Raising a lower bound a few operators at a time: 6 electrons in 5 orbitals of disulfane

Disulfane (H₂S₂, SMILES SS, with its heavy atoms numbered from the left). Bond lengths in Å: S1–S2 2.04; S2–H4 1.34. We keep 6 electrons in 5 delocalized RHF/def2-SVP orbitals, named by their main parts, and freeze the other 28. Filled in the mean field: 1 = σ(S2–H4) + σ(S1–S2) + sp(S1), 2 = σ(S2–H4) − sp(S1), 3 = σ(S2–H4) − σ(S1–S2) + sp(S1). Empty: 4 = σ*(S1–S2), 5 = σ*(S2–H4).

Let a_p and b_p remove an up and a down electron from orbital p, and E_pq = a_p†a_q + b_p†b_q. Then H = Σ h_pq E_pq + ½ Σ (pq|rs) (E_pq E_rs − δ_qr E_ps) is defined by these rounded integrals, with h_pq = h_qp and (pq|rs) = (qp|rs) = (rs|pq). Any others are set to zero. That can drop small repulsion integrals, apart from their mean field, which we add to h. With that and the rounding, this H is only a model of the active space. Energies are in millihartree.
h11 = −2761, h22 = −2423, h33 = −2230, h44 = −1909, h55 = −1649, h12 = 3, h13 = 130, h14 = −67, h15 = −64, h23 = −12, h24 = 140, h25 = −85, h34 = −41, h35 = 9, h45 = 48
(11|11) = 489, (11|22) = 373, (11|33) = 397, (11|44) = 417, (11|55) = 331, (22|22) = 469, (22|33) = 333, (22|44) = 336, (22|55) = 457, (33|33) = 398, (33|44) = 375, (33|55) = 289, (44|44) = 411, (44|55) = 316, (55|55) = 524
(12|12) = 94, (13|13) = 72, (14|14) = 63, (15|15) = 24, (23|23) = 79, (24|24) = 24, (25|25) = 95, (34|34) = 75, (35|35) = 24, (45|45) = 14
(11|12) = −29, (11|13) = −53, (11|14) = 38, (11|15) = 20, (11|23) = −12, (11|24) = −50, (11|25) = 28, (11|34) = 4, (11|45) = −19, (22|12) = 76, (22|14) = −13, (22|23) = 61, (22|24) = −18, (22|25) = −21, (22|34) = 31, (22|35) = −23, (22|45) = −7, (33|12) = −40, (33|13) = −7, (33|14) = 10, (33|15) = 12, (33|23) = −39, (33|24) = −8, (33|25) = 21, (33|34) = −23, (33|35) = 9, (33|45) = −6, (44|12) = −20, (44|13) = −49, (44|14) = 11, (44|15) = 23, (44|23) = −6, (44|24) = −24, (44|25) = 46, (44|34) = 14, (44|35) = 16, (44|45) = −4, (55|12) = 111, (55|13) = −21, (55|14) = −36, (55|15) = −10, (55|23) = 101, (55|24) = −14, (55|25) = −44, (55|34) = 68, (55|35) = −32
(12|13) = −14, (12|14) = −45, (12|23) = 70, (12|25) = −15, (12|34) = 45, (12|35) = −18, (13|14) = 5, (13|15) = −13, (13|23) = −29, (13|24) = 18, (13|25) = −25, (13|34) = −36, (13|35) = −5, (14|15) = −12, (14|23) = −15, (14|24) = −13, (14|25) = −12, (14|34) = −34, (15|23) = −7, (15|24) = −6, (15|25) = 41, (15|34) = 10, (15|35) = 11, (15|45) = −7, (23|25) = −15, (23|34) = 51, (23|35) = −9, (23|45) = 9, (24|25) = −4, (24|34) = −6, (24|35) = 6, (24|45) = 11, (25|34) = 19, (25|35) = 38, (34|45) = 8, (35|45) = 9

E₀ is the lowest energy of this finite-basis H for 6 electrons with total spin 0. ⟨H⟩ is linear in the moments γ_pq = ⟨E_pq⟩ and Γ(pq|rs) = ⟨E_pq E_rs⟩ − δ_qr γ_ps, the spin-free one- and two-electron reduced density matrices (RDMs). As H is real, we can take the state to be real, with γ_pq = γ_qp and Γ(pq|rs) = Γ(rs|pq) = Γ(qp|sr). Minimizing ⟨H⟩ over all values of the moments that meet a chosen set of necessary conditions is a semidefinite program, and gives a lower bound (the variational 2-RDM method, or bootstrap).

Our operators are the excitations E_pq, the triplet excitations M_pq = √6 b_p†a_q, the singlet pairs S_pq = b_q a_p + b_p a_q, the triplet pairs T_pq = √6 a_q a_p, the hole pairs S† and T†, and c_p = √2 a_p and c†. The square roots only clear fractions. Averaging a state over all directions of its spin leaves γ and Γ unchanged, so we always do so, for trial states too. Then γ and Γ determine the averages of our operators' products. Normal ordering gives
⟨S_pq†S_rs⟩ = Γ(pr|qs) + Γ(ps|qr)
⟨T_pq†T_rs⟩ = Γ(pr|qs) − Γ(ps|qr)
For holes, add 2δ_pq w_rs + 2δ_rs w_pq − δ_ps w_rq − δ_rq w_ps to each Γ(pq|rs), where w = δ − γ.

The N-representability conditions that we impose are:
- Sum rules, two for the number of electrons and one for the total spin: Σ γ_pp = 6, Σ_r Γ(pq|rr) = 5γ_pq and Σ_r Γ(pr|rq) = −γ_pq.
- Box bounds: 0 ≤ γ_pp ≤ 2, 0 ≤ Γ(pp|qq) ≤ 4, and any other γ is within ±1 and Γ within ±2.
- ⟨A†A⟩ ≥ 0 for each single operator A above.
- The square O†O has ⟨O†O⟩ ≥ 0 for every real combination O of the operators in a chosen basis, so that their moment matrix ⟨A†B⟩ is positive semidefinite. It has a block for each type of operator, and the constant 1 counts as type E. Complete blocks give the P (S, T), Q (S†, T†) and G (E, M) conditions.

This H is small enough to diagonalize, so we do that first. To make a trial state, we take the main kets of the exact lowest state, and optimize and round their amplitudes. This trial state, which we don't normalize, gives an upper bound. In its kets, pq creates the singlet pair a_p†b_q† + a_q†b_p†, and pp creates a_p†b_p†.
ψ = 1000|11 22 33⟩ − 83|11 22 44⟩ − 67|11 33 55⟩ − 37|22 33 44⟩ − 33|13 22 44⟩ + 31|11 23 55⟩ + 26|12 33 55⟩ − 19|11 22 55⟩ − 15|11 33 44⟩ − 12|22 33 55⟩ + 9|13 22 55⟩ − 8|12 33 44⟩ + 7|11 23 45⟩ − 7|11 25 34⟩ + 7|22 33 45⟩ + 6|11 44 55⟩ − 6|12 33 45⟩ − 5|15 22 34⟩ − 4|11 23 44⟩ − 3|12 44 55⟩ + 3|33 44 55⟩ + 2|11 33 45⟩ + 2|13 44 55⟩ + 2|22 44 55⟩ − 2|23 44 55⟩
Its energy is U ≈ −9574.553, and its correlation energy, counted from its first ket, is 25. The orbitals hold 1.99, 1.99, 1.98, 0.02 and 0.02 electrons. By the gap we mean U minus the lower bound, and by a gain or loss a rise or fall of the lower bound. We also solve with complete blocks beforehand, and use that bound and E₀ to judge our progress and decide when to stop.

We start with these operators in the basis:
Complete blocks: E, M
The bound is then −9580.25.

At each step we look for single operators or small groups that would rule out the current minimizer, and shortlist them, mainly by cheap estimates that use ψ. We try each candidate by solving again, and keep the one that raises the bound most per operator. Those that we show or work through are picked afterwards: the winner, and a sample that favours large gains and violations. Choices are made before rounding, and ties or very near ties are broken arbitrarily. Gains, losses and computed bounds follow from the rounded gaps, so a very small gain or loss shows as zero. Moments, matrix entries, weights and other diagnostics are each rounded from unrounded values, so they can disagree in the last digits, or show as zero when small. Numbers are computed in floating point unless they are called proved. Proved bounds are rounded outwards, and the windows between them come from the printed numbers, as do percentages. By the minimizer we mean the optimal moments, taken near their analytic centre if they aren't unique.

The dual solution is a certificate: it writes ⟨H⟩ as the bound plus nonnegative terms, such as weighted squares. A term's slack is its value in ψ, so the slacks add up to the gap and show where the bound, or ψ, falls short. In a tight certificate, an operator's square can therefore have a large weight only if the operator nearly annihilates ψ. A certificate's split into squares isn't unique, so squares that we quote in different places can come from different splits. If a square averages to −v at the minimizer, forcing it up to zero should raise the bound by about kv²/2, where k is its stiffness. A new operator often gains more than that, since it allows other squares too. One extra solve gives the stiffness of every square: 1/k = gᵀ(∇²Φ)⁻¹g, where g is the gradient of that average with respect to the independent moments, and Φ = −μ Σ log det is the interior-point solver's barrier, summed over the blocks and scalar inequalities, at the central path's point with μ = gap/200.

Step 1. The gap is 5.70. We try 22 candidates, and show 8.
Slack in each block or other part of the certificate, leaving out any that rounds to zero: single operators 0.4, E 3.4, M 1.9.
(a) The minimizer has Γ(14|14) = −0.123 (−0.07 in ψ; coefficient 63 in ⟨H⟩, counting every term with this moment), Γ(34|34) = −0.203 (−0.16 in ψ; coefficient 75 in ⟨H⟩), Γ(13|13) = −0.001 (0.007 in ψ; coefficient 72 in ⟨H⟩), γ11 = 1.991, γ33 = 1.977, γ44 = 0.03, Γ(11|11) = 1.985, Γ(33|33) = 1.971 and Γ(44|44) = 0.03. For O = S11† + 0.9 S33† + 0.2 S44†,
⟨O†O⟩ = [4 − 4γ11 + 2Γ(11|11)] + 0.81[4 − 4γ33 + 2Γ(33|33)] + 0.04[4 − 4γ44 + 2Γ(44|44)] + 3.6Γ(13|13) + 0.8Γ(14|14) + 0.72Γ(34|34) = 0.006 + 0.028 + 0.158 − 0.004 − 0.098 − 0.146 = −0.056, against 0.035 in ψ.
Adding S11†, S33† and S44† would give the enlarged matrix the lowest eigenvalue −0.034, whose eigenvector's square has stiffness 1600, which suggests a gain of 0.92. They gain 1.40.
(b) The minimizer has γ44 = 0.029 (0.022 in ψ). For A = T14† and B = T24†,
⟨A†A⟩ = 6 − 3γ11 − 3γ44 + Γ(11|44) − Γ(14|41) = 0
⟨A†B⟩ = −3γ12 + Γ(12|44) − Γ(14|42) = 0.0093, ⟨B†B⟩ = 6 − 3γ22 − 3γ44 + Γ(22|44) − Γ(24|42) = 0.009
So O = A − 0.6B has ⟨O†O⟩ = −0.0079, against 0.0021 in ψ.
Adding T14† and T24† would give eigenvalue −0.0058 and stiffness 12000, so we expect 0.20. They gain 0.40.
Gains from other candidates: S22, S33 and S44 → 0.30; S22, S33 and S55 → 0.07; S22†, S33† and S44† → 0.76; S22†, S44† and S55† → 0.81; S22† and S55† → 0.02; S33† and S44† → 0.11.
We keep S11†, S33† and S44†. To see why S33† and S44† go together, note that S33†|11 22 44⟩ = S44†|11 22 33⟩. These kets have amplitudes −83 and 1000 in ψ, so they cancel in S33† + 0.083 S44†. Its square averages to 0.0015 in ψ, against 0.029 for S33† alone. The new certificate has S44† in the square of S11† + 0.56 S33† + 0.1 S44†, with weight 65, and its cross terms with S44† supply 27 of the coefficient 63 of Γ(14|14) in ⟨H⟩.

Step 2. The gap is 4.30. We try 22 candidates, and show 7.
(a) The minimizer has Γ(35|35) = −0.15 (−0.04 in ψ; coefficient 24 in ⟨H⟩). For A = S33†, B = S44† and C = S55†,
⟨A†A⟩ = 4 − 4γ33 + 2Γ(33|33) = 0.037
⟨A†B⟩ = 2Γ(34|34) = −0.37, ⟨B†B⟩ = 4 − 4γ44 + 2Γ(44|44) = 3.95
⟨A†C⟩ = 2Γ(35|35) = −0.30, ⟨B†C⟩ = 2Γ(45|45) = 0.00, ⟨C†C⟩ = 4 − 4γ55 + 2Γ(55|55) = 3.96
So O = A + 0.1B + 0.1C has ⟨O†O⟩ = −0.018, against 0.027 in ψ.
Adding S55† would give eigenvalue −0.028 and stiffness 1500, so we expect 0.59. It gains 0.74.
(b) The minimizer has Γ(24|24) = −0.16 (−0.03 in ψ; coefficient 24 in ⟨H⟩) and Γ(35|35) = −0.15 (−0.04 in ψ; coefficient 24 in ⟨H⟩). For A = S22†, B = S33†, C = S44† and D = S55†,
⟨A†A⟩ = 4 − 4γ22 + 2Γ(22|22) = 0.029
⟨A†B⟩ = 2Γ(23|23) = 0.006, ⟨B†B⟩ = 4 − 4γ33 + 2Γ(33|33) = 0.04
⟨A†C⟩ = 2Γ(24|24) = −0.33, ⟨B†C⟩ = 2Γ(34|34) = −0.37, ⟨C†C⟩ = 4 − 4γ44 + 2Γ(44|44) = 3.95
⟨A†D⟩ = 2Γ(25|25) = −0.34, ⟨B†D⟩ = 2Γ(35|35) = −0.30, ⟨C†D⟩ = 2Γ(45|45) = 0.00, ⟨D†D⟩ = 4 − 4γ55 + 2Γ(55|55) = 3.96
So O = A + 0.9B + 0.2C + 0.2D has ⟨O†O⟩ = −0.12, against 0.10 in ψ.
Adding S22† and S55† would give eigenvalue −0.080 and stiffness 330, so we expect 1.1. They gain 1.40, and separately they gain 0.39 and 0.74.
Gains from other candidates: S22, S33 and S44 → 0.10; S22, S33 and S55 → 0.06; T14† and T24† → 0.30; T14†, T24† and T34† → 0.35; T24† and T34† → 0.09.
We keep S55†, which puts a singlet pair into σ*(S2–H4).

Step 3. The gap is 3.56. We try 22 candidates, and show 10.
Slack by part: E 2.06, M 1.37, S† 0.13.
(a) The minimizer has Γ(14|14) = −0.098 (−0.073 in ψ; coefficient 63 in ⟨H⟩) and Γ(23|33) = −0.001 (−0.005 in ψ; coefficient −78 in ⟨H⟩). For A = S11†, B = S23†, C = S33† and D = S44†,
⟨A†A⟩ = 4 − 4γ11 + 2Γ(11|11) = 0.0106
⟨A†B⟩ = 2Γ(12|13) = 0.0035, ⟨B†B⟩ = 2 − γ22 − γ33 + Γ(22|33) + Γ(23|32) = 0.0100
⟨A†C⟩ = 2Γ(13|13) = 0.0192, ⟨B†C⟩ = −2γ23 + 2Γ(23|33) = 0.0071, ⟨C†C⟩ = 4 − 4γ33 + 2Γ(33|33) = 0.0383
⟨A†D⟩ = 2Γ(14|14) = −0.1961, ⟨B†D⟩ = 2Γ(24|34) = 0.001, ⟨C†D⟩ = 2Γ(34|34) = −0.364, ⟨D†D⟩ = 4 − 4γ44 + 2Γ(44|44) = 3.94
So O = A − 0.8B + 0.8C + 0.12D has ⟨O†O⟩ = −0.0029, against 0.0026 in ψ.
Adding S23† would give eigenvalue −0.0015 and stiffness 11000, so we expect 0.01. It gains 0.03.
(b) The minimizer has γ44 = 0.028 (0.022 in ψ). For A = T34† and B = T24†,
⟨A†A⟩ = 6 − 3γ33 − 3γ44 + Γ(33|44) − Γ(34|43) = 0.007
⟨A†B⟩ = −3γ23 + Γ(23|44) − Γ(24|43) = 0.0147, ⟨B†B⟩ = 6 − 3γ22 − 3γ44 + Γ(22|44) − Γ(24|42) = 0.014
So O = A − 0.8B has ⟨O†O⟩ = −0.0076, against 0.0053 in ψ.
Adding T24† and T34† would give eigenvalue −0.0047 and stiffness 9900, so we expect 0.11. They gain 0.13.
(c) The minimizer has γ44 = 0.028 (0.022 in ψ). For A = T14† and B = T24†,
⟨A†A⟩ = 6 − 3γ11 − 3γ44 + Γ(11|44) − Γ(14|41) = 0.003
⟨A†B⟩ = −3γ12 + Γ(12|44) − Γ(14|42) = 0.0140, ⟨B†B⟩ = 6 − 3γ22 − 3γ44 + Γ(22|44) − Γ(24|42) = 0.014
So O = A − 0.7B has ⟨O†O⟩ = −0.010, against 0.0040 in ψ.
Adding T14† and T24† would give eigenvalue −0.0065 and stiffness 13000, so we expect 0.27. They gain 0.37.
Gains from other candidates: S22, S33 and S44 → 0.00; S12† → 0.01; S13† → 0.43; S22† → 0.66; S34† → 0.03; S45† → 0.03; T15, T25 and T35 → 0.01.
We keep S22†, which puts a singlet pair into σ(S2–H4) − sp(S1). Note that S22†|11 33 55⟩ = S55†|11 22 33⟩. These kets have amplitudes −67 and 1000 in ψ, so they cancel in S22† + 0.067 S55†. Its square averages to 0.00092 in ψ, against 0.019 for S22† alone. The new certificate has S22† in the square of S11† + 0.94 S33† + 0.44 S22† + 0.15 S44† + 0.06 S55†, with weight 35, and its cross terms with S22† supply 9.3 of the coefficient 24 of Γ(24|24) in ⟨H⟩.

Step 4. The gap is 2.901. We try 20 candidates, and show 8.
Terms with most slack, taking at most one from each block: the square of E55 + 0.79 E12 + 0.57 E22 − 1.21 + … with weight 171 has 0.6; the square of M24 + 0.82 M22 − 0.68 M34 − 0.68 M12 + … with weight 17 has 0.37.
(a) The minimizer has γ44 = 0.026 (0.022 in ψ). For A = T14† and B = T34†,
⟨A†A⟩ = 6 − 3γ11 − 3γ44 + Γ(11|44) − Γ(14|41) = 0.0035
⟨A†B⟩ = −3γ13 + Γ(13|44) − Γ(14|43) = 0.0076, ⟨B†B⟩ = 6 − 3γ33 − 3γ44 + Γ(33|44) − Γ(34|43) = 0.006
So O = A − 0.9B has ⟨O†O⟩ = −0.0053, against 0.0018 in ψ.
Adding T14† and T34† would give eigenvalue −0.0032 and stiffness 14000, so we expect 0.072. They gain 0.087.
(b) The minimizer has Γ(22|55) = 0.0081 (0.0102 in ψ) and Γ(25|52) = −0.0034 (−0.0045 in ψ; coefficient 95 in ⟨H⟩). For A = T25, B = T15 and C = T35,
⟨A†A⟩ = Γ(22|55) − Γ(25|52) = 0.0114
⟨A†B⟩ = Γ(12|55) − Γ(15|52) = −0.0165, ⟨B†B⟩ = Γ(11|55) − Γ(15|51) = 0.045
⟨A†C⟩ = Γ(23|55) − Γ(25|53) = −0.0160, ⟨B†C⟩ = Γ(13|55) − Γ(15|53) = −0.0050, ⟨C†C⟩ = Γ(33|55) − Γ(35|53) = 0.040
So O = A + 0.4B + 0.4C has ⟨O†O⟩ = −0.0026, against 0.0017 in ψ.
Adding T15, T25 and T35 would give eigenvalue −0.0018 and stiffness 11000, so we expect 0.018. They gain 0.021.
(c) The minimizer has Γ(13|23) = 0.005 (0.000 in ψ; coefficient −58 in ⟨H⟩). For A = S12†, B = S33† and C = S44†,
⟨A†A⟩ = 2 − γ11 − γ22 + Γ(11|22) + Γ(12|21) = 0.005
⟨A†B⟩ = 2Γ(13|23) = 0.011, ⟨B†B⟩ = 4 − 4γ33 + 2Γ(33|33) = 0.035
⟨A†C⟩ = 2Γ(14|24) = 0.04, ⟨B†C⟩ = 2Γ(34|34) = −0.34, ⟨C†C⟩ = 4 − 4γ44 + 2Γ(44|44) = 3.95
So O = A − B − 0.1C has ⟨O†O⟩ = −0.019, against 0.0011 in ψ.
Adding S12† would give eigenvalue −0.012 and stiffness 5200, so we expect 0.37. It gains 0.669.
Gains from other candidates: S12† and S23† → 1.235; S13† → 0.436; S34† → 0.007; T14† and T24† → 0.542; T24† and T34† → 0.125.
We keep S12†. Note that S12†|12 33 55⟩ = −S55†|11 22 33⟩. These kets have amplitudes 26 and 1000 in ψ, so they cancel in S12† + 0.026 S55†. Its square averages to 0.00056 in ψ, against 0.0033 for S12† alone. The new certificate has S12† in the square of S12† − 0.76 S11† − 0.15 S33† − 0.05 S44† + 0.021 S55† + …, with weight 111, and its cross terms with S12† supply −21 of the coefficient −26 of Γ(14|24) in ⟨H⟩.

Step 5. The gap is 2.232. We try 21 candidates, and show 6.
The off-diagonal moments that lower the minimizer's energy most, relative to ψ, are Γ(15|25) = −0.072 (−0.052 in ψ; coefficient 82 in ⟨H⟩), γ24 = −0.005 (0.000 in ψ; coefficient 280 in ⟨H⟩) and Γ(24|24) = −0.08 (−0.03 in ψ; coefficient 24 in ⟨H⟩).
add | lowest eigenvector of the enlarged matrix | eigenvalue −v | eigenvector's square in ψ | k | kv²/2 | gain
S13† | 0.7 S13† − 0.5 S22† − 0.3 S33† − 0.3 S11† + … | −0.0087 | 0.0030 | 6700 | 0.25 | 0.355
S23† | 0.7 S23† + 0.5 S12† − 0.2 S33† + 0.2 S22† + … | −0.0086 | 0.00067 | 12000 | 0.44 | 0.566
S45† | 0.8 S11† + 0.6 S22† + 0.2 S33† − 0.03 S45† + … | −0.0017 | 0.0024 | 44000 | 0.064 | 0.093
T14†, T15† | 0.9 T14† − 0.4 T15† | −0.00041 | 0.0049 | 13000 | 0.001 | 0.002
T14†, T25†, T34† | 0.6 T14† − 0.6 T25† − 0.5 T34† | −0.0074 | 0.00050 | 7300 | 0.20 | 0.255
T14†, T34† | 0.8 T14† − 0.6 T34† | −0.0024 | 0.0010 | 15000 | 0.043 | 0.046
We keep S23†. Since S23† puts an electron into the nearly full σ(S2–H4) − sp(S1), it nearly annihilates ψ, and its square averages to only 0.0048 there. The new certificate has S23† in the square of S12† + 0.73 S23† + 0.44 S22† + 0.08 S55† + …, with weight 74, and its cross terms with S23† supply 16 of the coefficient 76 of Γ(25|35) in ⟨H⟩.

Step 6. The gap is 1.666. We try 20 candidates, and show 10.
Slack by part: E 1.04, M 0.47, S† 0.16.
(a) The minimizer has Γ(23|33) = −0.0028 (−0.0048 in ψ; coefficient −78 in ⟨H⟩). For A = S23†, B = S33†, C = S44† and D = S45†,
⟨A†A⟩ = 2 − γ22 − γ33 + Γ(22|33) + Γ(23|32) = 0.0064
⟨A†B⟩ = −2γ23 + 2Γ(23|33) = 0.00414, ⟨B†B⟩ = 4 − 4γ33 + 2Γ(33|33) = 0.0329
⟨A†C⟩ = 2Γ(24|34) = 0.0112, ⟨B†C⟩ = 2Γ(34|34) = −0.3357, ⟨C†C⟩ = 4 − 4γ44 + 2Γ(44|44) = 3.95
⟨A†D⟩ = Γ(24|35) + Γ(25|34) = −0.061, ⟨B†D⟩ = 2Γ(34|35) = 0.004, ⟨C†D⟩ = −2γ45 + 2Γ(44|45) = 0.00, ⟨D†D⟩ = 2 − γ44 − γ55 + Γ(44|55) + Γ(45|54) = 1.96
So O = A − B − 0.09C + 0.03D has ⟨O†O⟩ = −0.0016, against 0.00078 in ψ.
Adding S45† would give eigenvalue −0.0020 and stiffness 23000, so we expect 0.046. It gains 0.083.
(b) The minimizer has γ44 = 0.0249 (0.0223 in ψ) and Γ(23|54) = −0.005 (−0.001 in ψ; coefficient 18 in ⟨H⟩). For A = T25†, B = T14† and C = T34†,
⟨A†A⟩ = 6 − 3γ22 − 3γ55 + Γ(22|55) − Γ(25|52) = 0.002
⟨A†B⟩ = Γ(12|45) − Γ(15|42) = 0.004, ⟨B†B⟩ = 6 − 3γ11 − 3γ44 + Γ(11|44) − Γ(14|41) = 0.003
⟨A†C⟩ = Γ(23|54) − Γ(24|53) = −0.006, ⟨B†C⟩ = −3γ13 + Γ(13|44) − Γ(14|43) = 0.005, ⟨C†C⟩ = 6 − 3γ33 − 3γ44 + Γ(33|44) − Γ(34|43) = 0.005
So O = A − 0.9B + 0.9C has ⟨O†O⟩ = −0.018, against 0.0016 in ψ.
Adding T14†, T25† and T34† would give eigenvalue −0.0066 and stiffness 6100, so we expect 0.13. They gain 0.209.
Gains from other candidates: S13† → 0.069; S14† → 0.033; S34† → 0.035; T15, T25 and T35 → 0.011; T14† and T25† → 0.006; T24†, T25† and T34† → 0.098; T24† and T34† → 0.004; T25† and T34† → 0.015.
We keep S45†, which puts a singlet pair into σ*(S1–S2) and σ*(S2–H4).

Step 7. The gap is 1.583. We try 18 candidates, and show 8.
(a) The minimizer has Γ(12|32) = −0.0032 (0.0002 in ψ; coefficient 140 in ⟨H⟩). For A = S13†, B = S22† and C = S44†,
⟨A†A⟩ = 2 − γ11 − γ33 + Γ(11|33) + Γ(13|31) = 0.0033
⟨A†B⟩ = 2Γ(12|32) = −0.0064, ⟨B†B⟩ = 4 − 4γ22 + 2Γ(22|22) = 0.02
⟨A†C⟩ = 2Γ(14|34) = 0.128, ⟨B†C⟩ = 2Γ(24|24) = −0.11, ⟨C†C⟩ = 4 − 4γ44 + 2Γ(44|44) = 3.95
So O = A + 0.1B − 0.03C has ⟨O†O⟩ = −0.0012, against 0.0010 in ψ.
Adding S13† would give eigenvalue −0.0021 and stiffness 32000, so we expect 0.071. It gains 0.103.
(b) The minimizer has γ44 = 0.0246 (0.0223 in ψ) and Γ(23|54) = −0.0043 (−0.0009 in ψ; coefficient 18 in ⟨H⟩). For A = T25†, B = T14† and C = T34†,
⟨A†A⟩ = 6 − 3γ22 − 3γ55 + Γ(22|55) − Γ(25|52) = 0.002
⟨A†B⟩ = Γ(12|45) − Γ(15|42) = 0.004, ⟨B†B⟩ = 6 − 3γ11 − 3γ44 + Γ(11|44) − Γ(14|41) = 0.004
⟨A†C⟩ = Γ(23|54) − Γ(24|53) = −0.005, ⟨B†C⟩ = −3γ13 + Γ(13|44) − Γ(14|43) = 0.006, ⟨C†C⟩ = 6 − 3γ33 − 3γ44 + Γ(33|44) − Γ(34|43) = 0.006
So O = A − 0.9B + 0.8C has ⟨O†O⟩ = −0.015, against 0.0014 in ψ.
Adding T14†, T25† and T34† would give eigenvalue −0.0063 and stiffness 6400, so we expect 0.13. They gain 0.196.
Gains from other candidates: S14† → 0.032; S25† → 0.002; S34† → 0.038; T15, T25 and T35 → 0.005; T14† and T24† → 0.052; T14† and T34† → 0.006.
We keep S13†. Note that S13†|13 22 44⟩ = −S44†|11 22 33⟩. These kets have amplitudes −33 and 1000 in ψ, so they cancel in S13† − 0.033 S44†. Its square averages to 0.00037 in ψ, against 0.0047 for S13† alone. The new certificate has S13† in the square of S13† − 0.27 S23† + 0.2 S22† − 0.04 S44† + …, with weight 116, and its cross terms with S13† supply −20 of the coefficient −68 of Γ(14|34) in ⟨H⟩.

Step 8. The gap is 1.480. We try 19 candidates, and show 9.
Terms with most slack: the square of E45 − 0.93 E12 + 0.72 E24 − 0.87 + … with weight 16 has 0.50; the square of M33 + 0.97 M44 − 0.69 M13 + 0.65 M11 + … with weight 41 has 0.19; the square of S22† + 0.68 S33† + 0.67 S12† + 0.65 S11† + … with weight 46 has 0.14.
(a) The minimizer has γ44 = 0.0245 (0.0223 in ψ) and Γ(23|54) = −0.005 (−0.001 in ψ; coefficient 18 in ⟨H⟩). For A = T25†, B = T14† and C = T34†,
⟨A†A⟩ = 6 − 3γ22 − 3γ55 + Γ(22|55) − Γ(25|52) = 0.001
⟨A†B⟩ = Γ(12|45) − Γ(15|42) = 0.004, ⟨B†B⟩ = 6 − 3γ11 − 3γ44 + Γ(11|44) − Γ(14|41) = 0.004
⟨A†C⟩ = Γ(23|54) − Γ(24|53) = −0.006, ⟨B†C⟩ = −3γ13 + Γ(13|44) − Γ(14|43) = 0.006, ⟨C†C⟩ = 6 − 3γ33 − 3γ44 + Γ(33|44) − Γ(34|43) = 0.007
So O = A − 0.8B + 0.8C has ⟨O†O⟩ = −0.016, against 0.0015 in ψ.
Adding T14†, T25† and T34† would give eigenvalue −0.0059 and stiffness 6600, so we expect 0.11. They gain 0.140.
(b) The minimizer has Γ(22|55) = 0.0088 (0.0102 in ψ) and Γ(33|55) = 0.0263 (0.0288 in ψ). For A = T25, B = T35 and C = T15,
⟨A†A⟩ = Γ(22|55) − Γ(25|52) = 0.01291
⟨A†B⟩ = Γ(23|55) − Γ(25|53) = −0.01572, ⟨B†B⟩ = Γ(33|55) − Γ(35|53) = 0.0397
⟨A†C⟩ = Γ(12|55) − Γ(15|52) = −0.01577, ⟨B†C⟩ = Γ(13|55) − Γ(15|53) = −0.0052, ⟨C†C⟩ = Γ(11|55) − Γ(15|51) = 0.0462
So O = A + 0.44B + 0.4C has ⟨O†O⟩ = −0.00029, against 0.0016 in ψ.
Adding T15, T25 and T35 would give eigenvalue −0.00023 and stiffness 23000, so we expect 0.001. They gain 0.001.
Gains from other candidates: S14† → 0.041; S14†, S25† and S34† → 0.134; S25† → 0.002; S34† → 0.045; T13† and T25† → 0.005; T14† and T24† → 0.042; T14† and T25† → 0.004.
We keep T14†, T25† and T34†. Since T34† puts an electron into the nearly full orbital 3, it nearly annihilates ψ, and its square averages to only 0.0085 there. The new certificate has T34† in the square of T14† − 0.83 T25† − 0.82 T34†, with weight 22, and its cross terms with T34† supply 106 of the coefficient 260 of γ13 in ⟨H⟩.

Step 9. The gap is 1.340. We try 18 candidates, and show 9.
(a) The minimizer has γ44 = 0.0241 (0.0223 in ψ). For A = T14† and B = T24†,
⟨A†A⟩ = 6 − 3γ11 − 3γ44 + Γ(11|44) − Γ(14|41) = 0.0047
⟨A†B⟩ = −3γ12 + Γ(12|44) − Γ(14|42) = 0.0136, ⟨B†B⟩ = 6 − 3γ22 − 3γ44 + Γ(22|44) − Γ(24|42) = 0.0320
So O = A − 0.4B has ⟨O†O⟩ = −0.0011, against 0.00037 in ψ.
Adding T24† would give eigenvalue −0.0011 and stiffness 27000, so we expect 0.016. It gains 0.057.
(b) The minimizer has Γ(23|24) = −0.0023 (0.0000 in ψ; coefficient 0 in ⟨H⟩) and Γ(13|24) = −0.0023 (0.0000 in ψ; coefficient 36 in ⟨H⟩). For A = S34†, B = S12†, C = S22† and D = S55†,
⟨A†A⟩ = 2 − γ33 − γ44 + Γ(33|44) + Γ(34|43) = 0.0032
⟨A†B⟩ = Γ(13|24) + Γ(14|23) = −0.0032, ⟨B†B⟩ = 2 − γ11 − γ22 + Γ(11|22) + Γ(12|21) = 0.0044
⟨A†C⟩ = 2Γ(23|24) = −0.0045, ⟨B†C⟩ = −2γ12 + 2Γ(12|22) = 0.0080, ⟨C†C⟩ = 4 − 4γ22 + 2Γ(22|22) = 0.023
⟨A†D⟩ = 2Γ(35|45) = 0.001, ⟨B†D⟩ = 2Γ(15|25) = −0.122, ⟨C†D⟩ = 2Γ(25|25) = −0.273, ⟨D†D⟩ = 4 − 4γ55 + 2Γ(55|55) = 3.96
So O = A + 0.9B + 0.7C + 0.08D has ⟨O†O⟩ = −0.0066, against 0.0046 in ψ.
Adding S34† would give eigenvalue −0.0045 and stiffness 2500, so we expect 0.025. It gains 0.051.
Gains from other candidates: S33, S44 and S55 → 0.012; S14† → 0.035; S24† → 0.011; S25† → 0.007; T12† and T13† → 0.010; T12†, T13† and T23† → 0.011; T35† → 0.014.
We keep T24†, which puts a triplet pair into σ(S2–H4) − sp(S1) and σ*(S1–S2). The operator T24† − 1.9 T14† puts an electron into the combination of orbitals φ2 − 1.9φ1 (where φ_p is orbital p), which already holds 2.00 electrons. So its square averages to only 0.0040 in ψ, against 0.037 for T24† alone. The new certificate has T24† in the square of T14† − 0.55 T24† + 0.35 T34† + …, with weight 101.

Step 10. The gap is 1.283. We try 20 candidates.
As a check, we then solve for each operator not yet in block S†, with these gains: S14† → 0.034; S15† → 0.001; S24† → 0.004; S25† → 0.003; S34† → 0.047; S35† → 0.001.
And for each not yet in block T†: T12† → 0.003; T13† → 0.001; T15† → 0.018; T23† → 0.000; T35† → 0.011; T45† → 0.001.
The best of these is also the best of our candidates. We keep S34†.

Step 11. The gap is 1.236. We try 18 candidates, and show 5.
Gains from some candidates: S22, S33, S44 and S55 → 0.097; S33, S44 and S55 → 0.010; S25† → 0.010; T12†, T13†, T15† and T23† → 0.020; T13† → 0.003.
A larger group can help where its members can't. So when progress is slow, we may also add many of a block's operators at once, and repeatedly drop those that the certificate needs least. Of the groups along the way that are small enough for one step (never over 14) and keep over 15% of the gain that the pruning starts with, we take the one that gains most per operator. Blocks that are hardly violated or lack fewer than four operators are left out. A dash means that the operators added gain too little to be worth pruning, or that pruning left no such group.
block | lowest eigenvalue if complete | missing operators | gain from all | group left by pruning | its gain | per operator
S | −0.035 | 15 | 0.489 | S11, S12, S14, S15, S22, S23, S25, S33, S34, S35, S44, S55 | 0.459 | 0.038
S† | −0.0038 | 5 | 0.039 | – | – | –
T | −0.000033 | 10 | 0.000 | – | – | –
T† | −0.0017 | 6 | 0.022 | – | – | –
We keep S11, S12, S14, S15, S22, S23, S25, S33, S34, S35, S44 and S55.

With 26 operators added, the bound is −9575.330 and the gap is 0.777. We stop here, because little is left to gain in this way.

To judge what completing one block would gain, we can add up kv²/2 over the negative eigenvectors that it would have at the last minimizer:
block | lowest eigenvalue | Σ kv²/2 | gain
S | −0.0013 | 0.021 | 0.030
S† | −0.0049 | 0.032 | 0.073
T | 0.0003 | 0 | 0.000
T† | −0.0025 | 0.008 | 0.030
Completing every block, which gives all of P, Q and G, would leave a gap of 0.667. Adding the T1 and T2 conditions as well, ⟨O†O + OO†⟩ ≥ 0 for every cubic O, would leave 0.084.

Call an orbital full if it holds over 1.5 electrons in ψ, empty if under 0.5, and otherwise half-full. This is what the bound loses when a whole class of operators is taken out of the basis, leaving aside the constant and any linear operators:
block | takes electrons from | puts them into | operators | loss
E | full | full | 9 | 13.76
E | empty | full | 6 | 16.99
E | full | empty | 6 | 16.32
E | empty | empty | 4 | 4.07
M | full | full | 9 | 0.646
M | empty | full | 6 | 1.750
M | full | empty | 6 | 1.519
M | empty | empty | 4 | 0.315
S | full, full | – | 5 | 0.455
S | empty, full | – | 5 | 0.213
S | empty, empty | – | 2 | 0.456
S† | – | full, full | 6 | 2.35
S† | – | empty, full | 1 | 0.074
S† | – | empty, empty | 3 | 2.23
T† | – | empty, full | 4 | 0.253

The sum-of-squares certificate for the conditions that we chose, rounded to rational numbers and verified in exact arithmetic, proves E₀ ≥ −9575.330. These are some of its main squares:
weight | operator | slack
248 | E25 + 0.42 E35 + 0.41 E15 + 0.18 + … | 0.06
228 | E14 − 0.36 E24 − 0.29 E34 − 0.21 E55 + … | 0.04
157 | E34 − 0.34 E24 − 0.29 E35 + 0.2 E55 + … | 0.04
142 | E55 + 0.72 E12 + 0.62 E22 − 1.01 + … | 0.25
42 | M34 − 0.4 M24 + 0.31 M33 + 0.27 M13 + … | 0.02
39 | S22† + 0.78 S11† + 0.67 S33† + 0.38 S13† + … | 0.02

With the trial state, we have proved −9575.330 ≤ E₀ ≤ −9574.552, a window of 0.778, or 3.1% of ψ's correlation energy. Our earlier diagonalization gave E₀ ≈ −9574.637, so the lower bound is off by 0.693 and the upper by 0.085.